BeB⁸⁺ at a bond length of 0.25: finding a lower bound with a short, complete proof

An electron moves around two fixed nuclei on the z axis: A, of charge 5, at z = −0.125, and B, of charge 4, at z = 0.125. The boron nucleus is A, not B. The electron's distances are a from A and b from B. E is the ground-state energy. In atomic units, without the constant Coulomb energy between A and B,
  H = −∇²/2 + V, with V = −5/a − 4/b.
A large variational calculation gives a computed E, which guides the searches but is not used in the proofs. The task is to prove a lower bound without a basis set, and to find an upper bound.

The configurations are |a − b| ≤ 0.25 ≤ a + b. Let c = (a² + b² − 0.0625)/(2ab), the cosine of the angle between the directions to A and B. The lowest state is unique and has no nodes, so it is a function of a and b. With Δ = ∇²,
  |∇a|² = 1, |∇b|² = 1, ∇a·∇b = c, Δa = 2/a, Δb = 2/b.

The local energy of φ = exp(−S) is
  W = Hφ/φ = V + ΔS/2 − |∇S|²/2.
For any state ψ of this form, integration by parts gives ⟨ψ|H − W|ψ⟩ = ∫|∇ψ − ψ∇φ/φ|²/2 ≥ 0, so E ≥ inf W (Barta's inequality). Here S must be finite inside the region. It may have cusps, but no kink across a surface, which would add a delta function to W. To be checked by hand, the proof must be short, so allow at most 25 terms in the numerator of W minus a constant, as one fraction in a and b. Limits are for ε → 0⁺. Proved bounds are rounded outwards, the window comes from the printed bounds, and its percentage is rounded up.

A beam search adds simple terms to S one at a time, within that limit, with constants sized from the variational calculation. At each step it keeps up to three forms of S, judged by their gap to the computed E and the length of the numerator, and in all it tries about 45. The steps below retrace the start of the winning form, and show in hindsight that all but the last fall short of the final bound. Each new term is compared with others that are picked afterwards, from those that do clearly worse, or from the best few of those that are too long for the search.

Start with S = αa + βb, for which
  W = (α − 5)/a + (β − 4)/b − α²/2 − β²/2 − αβc.
A search over simple configurations finds a few that bound inf W from above.
  At a = 0.25 + ε, b = ε (at B), εW tends to C₁ = β − 4, which must not be negative.
  At a = 0.1, b = 0.35 (on the axis, on the side of A), W is W₁ = −α²/2 − αβ − β²/2 + 10α + 20β/7 − 430/7.
So inf W ≤ W₁ + 50C₁/7 = −α²/2 − αβ − β²/2 + 10α + 10β − 90 = −40 − (α + β − 10)²/2. Whatever the coefficients, that is at most −40.

Some candidates for a term γf, with all the coefficients optimized (computed):
  f | terms in the numerator | best γ | inf W
  ln(0.75 + a − b) | 15 | 2.7 | −30.6
  ln(0.1 + ab) | 20 | 0.93 | −33.2
  a²/(0.05 + a²) | 29 | no gain (meaning under about 1% of what is left to gain)
  (a − b)² | 15 | −2.4 | −29.3
The winning form has f = (a − b)², for which Δf = 12 − 4a/b − 4b/a − 4c, so that S = αa + βb + γ(a − b)².
The winning form has one more term, ln(0.3 + a), which raises inf W to about −29.00 (computed). But no short proof is found beyond this step, so stop here.
This step's optimum has α ≈ 4.11, β ≈ 2.92 and γ ≈ −2.45. To leave room to round the coefficients, aim for E ≥ −29.4.

Round the coefficients to fractions one at a time, optimizing the rest again. Repeat with larger denominators, and keep the shortest proof found. With S = 61a/15 + 44b/15 − 12(a − b)²/5,
  ∂S/∂a = 61/15 − 24(a − b)/5
  ∂S/∂b = 44/15 + 24(a − b)/5
  ΔS = 122/(15a) + 88/(15b) − 144/5 + 48a/(5b) + 48b/(5a) + 48c/5
Multiply W + 29.4 by D = 1800ab, which is positive, one part at a time:
  D(V + 29.4) = −7200a − 9000b + 52920ab
  DΔS/2 = −270 + 5280a + 7320b + 12960a² − 25920ab + 12960b²
  D|∇S|²/2 = 4ab(61 − 72a + 72b)² + (11 + 18a − 18b)(61 − 72a + 72b)(−1 + 16a² + 16b²) + 64ab(11 + 18a − 18b)²
    = −671 − 306a + 306b + 12032a² + 20036ab + 12032b² + 4896a³ − 14688a²b + 14688ab² − 4896b³ − 20736a⁴ + 82944a³b − 124416a²b² + 82944ab³ − 20736b⁴
  N = D(W + 29.4) = 401 − 1614a − 1986b + 928a² + 6964ab + 928b² − 4896a³ + 14688a²b − 14688ab² + 4896b³ + 20736a⁴ − 82944a³b + 124416a²b² − 82944ab³ + 20736b⁴
Put a = v/4 + w and b = 1/4 − v/4 + w, with 0 ≤ v ≤ 1 and w ≥ 0. Then
  4N = 480 − 2779v − 5580w + 10171v² + 35280w² − 12816v³ + 5184v⁴
    Its terms come closest to cancelling near v = 1, w = 0.079, so try simple squares, including some that are small there, and choose among them by linear programming:
    = 64(1 − v)²(2 − 9v)² + 56(2 − 25w)² + 107v²(1 − v) + 37v(1 − v²) + 20w + 16v² + 280w²
In the final forms, every term is a product of squares and of factors that are nonnegative in the allowed ranges, so W ≥ −29.4 everywhere, and E ≥ −29.4.

For an upper bound, try ψ = P exp(−S), with S = α(a + b) and P a polynomial. With the parameters optimized (computed), a constant polynomial gives −28.078.
For one more term in it, 13 candidates are tried. The best, and a few of those that do clearly worse, would give:
  b³: −28.088
  b²: −28.235
  (a − b)⁴: −28.197
  a: −28.226
  (a + b)²: −28.083
Keep b².
The other 12 are tried for the next term, and are listed in the same way:
  b: −28.265
  a³: −28.292
  (a − b)²: −28.316
  a²: −28.362
Keep a².

Take S = 16(a + b)/3 and P = 1 + 10b² + 5a². By the variational principle E ≤ ⟨WP² + |∇P|²/2⟩/⟨P²⟩, where ⟨X⟩ is the mean of X with weight exp(−2S). Here
  W = V + ΔS/2 − |∇S|²/2 = 1/(3a) + 4/(3b) − 256(1 + c)/9
  P² = 1 + 10a² + 20b² + 25a⁴ + 100a²b² + 100b⁴
  |∇P|²/2 = 50a² + 200b² + 200abc
Put a = 0.125(λ + μ) and b = 0.125(λ − μ). The volume element is proportional to λ² − μ², with μ from −1 to 1 and λ from 1 to ∞. Every integrand is then a polynomial times exp(−kλ), and the integrals Aₙ of λⁿ exp(−kλ) obey Aₙ = A₀ + nAₙ₋₁/k.
With the exact means, ⟨P²⟩ ≈ 3.564208 and ⟨WP² + |∇P|²/2⟩ ≈ −101.0704, which proves E ≤ −28.357.

Together, −29.4 ≤ E ≤ −28.357, a window of 1.043. The continuum starts at 0, so the state is bound, and the window is at most 3.7% of its binding energy.